Pairing of 9 active neutrons in orbits of a spherical Nilsson potential: quasi-spin bounds

Above a frozen core, the model keeps three levels (0i13/2, 1f5/2, 2p1/2) at ε = 0, 0.7, 1.4 MeV, with room for 7, 3, 1 time-reversed pairs. Of the 9 neutrons, one in 1f5/2 stays unpaired (seniority 1), and its fixed energy 0.7 is left out. With p_j pairs in level j, and S₊ = Σ S_j₊ creating a pair in any state,
H = 1.4 p₂ + 2.8 p₃ − G S₊S₋, G = 0.8 MeV.
Bound the lowest energy E in this sector.

Bounds are rounded outwards (lower ones down, upper ones up), and the terms that go into them to the safe side. Gaps come from the printed numbers, unless stated otherwise.

Blocking leaves Ω = 7, 2, 1 places for 4 pairs. The levels are quasi-spins 7/2, 1, 1/2, with S_j₊S_j₋ = p_j(Ω_j − p_j + 1). The Fermi sea p = (4, 0, 0) gives E ≤ 0 − 0.8·(4·4) = −12.8. The total quasi-spin is ≤ 5, so its Casimir gives S₊S₋ ≤ 4·7 = 28 and E ≥ 0 − 0.8·28 = −22.4. The state φ that attains 28 fills each level to 2/5, and has energy (2/5)·5.6 − 22.4 ≤ −20.16.

Cauchy–Schwarz. With weights w = 0.64, 0.24, 0.12 of sum 1, S₊S₋ ≤ Σ S_j₊S_j₋/w_j, so H ≥ Σ f_j(p_j) with convex f_j:
f₁ = −(0.8/0.64) p(8 − p), increments −8.75, −6.25, −3.75, −1.25, 1.25, 3.75, 6.25
f₂ = 1.4 p − (0.8/0.24) p(3 − p), increments −5.27, 1.40
f₃ = 2.8 p − (0.8/0.12) p(2 − p), increments −3.87
The 4 smallest increments end at −3.87 (next: −3.75) and give p = (2, 1, 1), so E ≥ −15 − 5.267 − 3.867 ≥ −24.14.

Pair vibrations (RPA). Close the lowest level, with seven pairs and energy 0. Let b = S_j₋/√Ω_j above and S_j₊/√Ω_j below. Then b†b is at most the number of excitations and [b, b†] ≤ 1, so Bogoliubov's sum of squares for true bosons, if stable, still bounds H from below. Give the bosons the coupling 0.049, and bound the other 0.751 of G by the Casimir. The modes solve
7/z + 2/(1.4 − z) + 1/(2.8 − z) = 1/0.049.
At z = 0.389 the left side is at most 18.00 + 1.98 + 0.42 < 1/0.049, so this chemical potential is stable, and the root below that is ≤ 0.389. Its shift from the closed level gives the zero-point energy, and the three missing pairs count at the chemical potential, so E ≥ 0 − 3·0.389 − (0.389 − 0) − 0.751·28 ≥ −22.59.

Two-level pieces. Write H as a sum of two pieces, each with one step of the spectrum and a share of G, so that E is at least the sum of their minima. With q pairs above level k, a piece is tridiagonal in q, for two quasi-spins that Perron–Frobenius makes maximal.
k | piece | quasi-spins | q | lowest ≥
1 | 1.4 q − 0.504 S₊S₋ | 7/2, 3/2 | 0 to 3 | −12.6428
2 | 1.4 q − 0.296 S₊S₋ | 9/2, 1/2 | 0 to 1 | −7.8673
Piece 1 has diagonal (−8.064, −7.672, −5.264, −0.84) and off-diagonal −0.504·(√48, √60, 6). Shifted by 12.6428, its pivots are 4.58, 2.31, 0.775, 0.0041 > 0.
Piece 2 has diagonal (−7.104, −5.112) and off-diagonal −0.296·(√24). Shifted by 7.8673, its pivots are 0.763, 0.00044 > 0.
Summing both, E ≥ −20.511.

Barta. No off-diagonal element of H is positive, so E is at least the least local energy Hψ/ψ of any ψ > 0. With the amplitude Π x_j^p_j on each placement of the 4 pairs, Hψ/ψ = Σ 2ε_j p_j − G[4 + (Σ p_j/x_j)(Σ (Ω_j − p_j) x_j)]. For x = 1, 0.8384, 0.7239, the five lowest of the 6 fillings p and the highest are
(4, 0, 0): 0 − 0.8·(4 + 4·5.4007) ≥ −20.4823
(2, 2, 0): 2.8 − 0.8·(4 + 4.3855·5.7239) ≥ −20.4818
(1, 2, 1): 5.6 − 0.8·(4 + 4.76691·6) ≥ −20.4812
(3, 1, 0): 1.4 − 0.8·(4 + 4.19275·5.5623) ≥ −20.4571
(2, 1, 1): 4.2 − 0.8·(4 + 4.574155·5.8384) ≥ −20.3646
(3, 0, 1): 2.8 − 0.8·(4 + 4.381407·5.6768) ≥ −20.2979
So E ≥ −20.4823.

The projected BCS state (S₁₊ + 0.84 S₂₊ + 0.71 S₃₊)⁴|blocked⟩/4! has a squared norm of about 129, the t⁴ coefficient of (1 + t)⁷ (1 + 0.7056 t)² (1 + 0.5041 t). It has ⟨p⟩ ≈ 3.05, 0.687, 0.266 and, from unrounded values, Σ 2ε_j⟨p_j⟩ ≤ 1.70612 and ⟨S₊S₋⟩ ≥ 27.674, so E ≤ 1.70612 − 0.8·27.674 ≤ −20.4330. Barta's least and greatest local energies Hψ/ψ for a converged ψ > 0 (6 components, 10 ms) give −20.4332 ≤ E ≤ −20.4331, with ⟨p⟩ ≈ 3.05, 0.686, 0.268. That upper bound is a gain of 7.6331 MeV on the sea, of which this projected state misses 0.0013%.

The column G = 0.8 gives the gap from each lower bound above to −20.4331, as a share of that gain. The other two use their own gains, and retuned, unrounded bounds.
method | G = 0.2 | G = 0.8 | G = 3.2 | time
Casimir | 130% | 26% | 6.0% | <1 ms
Cauchy–Schwarz | 33% | 49% | 52% | 50 ms
bosons | 147% | 28% | 6.5% | 40 ms
two-level pieces | 13% | 1.0% | 0.059% | 8 ms
Barta | 7.1% | 0.64% | 0.042% | 10 ms